Bounds on ground-state correlations in the infinite-U Hubbard model on the square lattice of columnar dimers at n = 1/3

Spin-½ electrons move on an infinite two-dimensional lattice with sites A and B in each cell, and the operators c are projected so that no site is doubly occupied. Each cell's bonds, with the far end's cell offset in brackets, are of three types:
  α (dimers): A–B, with t = 1
  β (between dimers): B–A(1,0), with t = 0.7
  γ (between dimers): A–A(0,1), B–B(0,1), with t = 0.7
Each site has four bonds.

  H = −Σ_bonds t T_ij,

with T_ij = Σ_σ (c†_iσ c_jσ + h.c.) and n_i = n_i↑ + n_i↓. There are n = 1/3 electrons per site, or 2/3 per cell, and e is the ground-state energy per site. What can be proved about ⟨S(A00)·S(A01)⟩ and ⟨T(B00,A10)⟩, with S_i the spin at i, and about other local means, in any ground state averaged over the translations and point symmetries of H? Sites are named by position, so B10 is site B of cell (1,0).

Bounds and proved ranges are rounded outwards (lower ends down, upper ends up), and a tiny safety margin can shift even round values. Percentages and ratios come from the printed numbers.

Averaging also over spin rotations changes none of the means bounded here. The state's expectation values (moments) have the given density, and obey four more kinds of constraint. Minimizing and maximizing a mean over all symmetric moments that do so is a semidefinite program, whose dual certifies the range.

Positivity: ⟨O†O⟩ ≥ 0 for every O on one bond, and for all linear combinations of the following. Operators are taken from windows: those of radius 0 to 5, counted in bonds, around the site A00 hold 1, 5, 13, 25, 41 and 61 sites. The largest supplies c_i. That of radius 1 supplies S_i; n_i; c†_i c_j; c_i c_j; ñ_i c_j; S_i c_j; S_i S_j; S_i c_l. Here a pair i, j is a bond; l is two bonds from i; ñ_i = n_i − 2/3. Adjoints and all spin components are included. Positivity is also imposed for all O on the sites A00 B00 B01 A10. These involve 744 moments and give e ≥ −0.7177.

Energy: a ground state lies below every trial state. Uncorrelated sites, filled at random, have energy 0. A Fermi sea with one fixed spin direction on each site (a net spin of 0.17 per site) gives e ≤ −0.5904. Separate strips holding 7/8 of the bonds, in matrix-product states of bond dimension 120, give e ≤ −0.6180. So the moments' energy is held below −0.6180.

Stationarity: ⟨[H, O]⟩ = 0 for every number-conserving O. A search among O of low degree gave six independent equations with no new moments.

Stability: the state is a ground state of H − μN for some chemical potential μ, so ⟨O†[H − μN, O]⟩ ≥ 0. This is imposed for linear combinations of one-site operators from the window of radius 1. Since μ is unknown, they have to conserve N. For Hermitian O it is the sum rule ⟨[O, [H, O]]⟩ ≥ 0:
  O = n(A10) gives ⟨T(A10,B10)⟩ + 1.4⟨T(A10,A11)⟩ + 0.7⟨T(B00,A10)⟩ ≥ 0.

The table has the proved ranges as constraints are added, and then as some are weakened again.
constraints | ⟨S(A00)·S(A01)⟩ | ⟨T(B00,A10)⟩ | seconds
single bonds and energy | −0.223 to 0.075 | −0.521 to 0.667 | 0.1
positivity and energy | −0.098 to 0.042 | −0.062 to 0.664 | 5
+ stationarity | −0.098 to 0.042 | −0.058 to 0.653 | 4
+ stability | −0.098 to 0.042 | −0.058 to 0.653 | 5
all four, with the mean-field ceiling −0.5904 | −0.106 to 0.046 | −0.121 to 0.665 | 5
no energy ceiling | −0.167 to 0.084 | −0.483 to 0.667 | 4
no energy ceiling and no stability | −0.167 to 0.084 | −0.667 to 0.667 | 4
For ⟨S(A00)·S(A01)⟩, stationarity leaves the range as it is. With no ceiling it is 1.8 times as wide. For ⟨T(B00,A10)⟩, stationarity narrows the range by 2.1%. With no ceiling it is 1.6 times as wide, and there stability cuts 14% of the range.

With all constraints, the proved ranges are these, beside uncertified values.
mean | bonds apart | proved range | best trial state | mean field
⟨T(B00,A10)⟩ | 1 | −0.058 to 0.653 | 0.159 | 0.329
⟨T(A00,B00)⟩ | 1 | 0.149 to 0.667 | 0.550 | 0.496
⟨T(A00,A01)⟩ | 1 | 0.162 to 0.571 | 0.411 | 0.325
⟨T(B00,A01)⟩ | 2 | 0.026 to 0.498 | 0.361 | 0.197
⟨S(A00)·S(A01)⟩ | 1 | −0.098 to 0.042 | −0.027 | 0.021
⟨S(A00)·S(B00)⟩ | 1 | −0.113 to 0.042 | −0.025 | 0.012
⟨S(B00)·S(A10)⟩ | 1 | −0.140 to 0.049 | −0.004 | 0.021
⟨S(B00)·S(B10)⟩ | 2 | −0.168 to 0.069 | −0.002 | 0.028
⟨S(B00)·S(A11)⟩ | 2 | −0.129 to 0.067 | −0.005 | 0.027
⟨S(B00)·S(A01)⟩ | 2 | −0.121 to 0.059 | −0.038 | 0.025
⟨n(A00) n(A01)⟩ | 1 | 0.000 to 0.175 | 0.079 | 0.085
⟨n(B00) n(A10)⟩ | 1 | 0.000 to 0.201 | 0.101 | 0.084
⟨n(A00) n(B00)⟩ | 1 | 0.000 to 0.174 | 0.047 | 0.050
⟨n(A00) n(A02)⟩ | 2 | 0.000 to 0.320 | 0.107 | 0.111
⟨n(B00) n(B10)⟩ | 2 | 0.000 to 0.296 | 0.110 | 0.111
⟨n(B00) n(A11)⟩ | 2 | 0.000 to 0.295 | 0.110 | 0.108

The sign of the spin correlation is left open for ⟨S(A00)·S(A01)⟩, ⟨S(A00)·S(B00)⟩, ⟨S(B00)·S(A10)⟩, ⟨S(B00)·S(B10)⟩, ⟨S(B00)·S(A11)⟩ and ⟨S(B00)·S(A01)⟩. The ranges exclude none of the mean-field values. The energy itself is known to 16% of the 0.6180 gained over the uncorrelated sites: −0.7177 ≤ e ≤ −0.6180.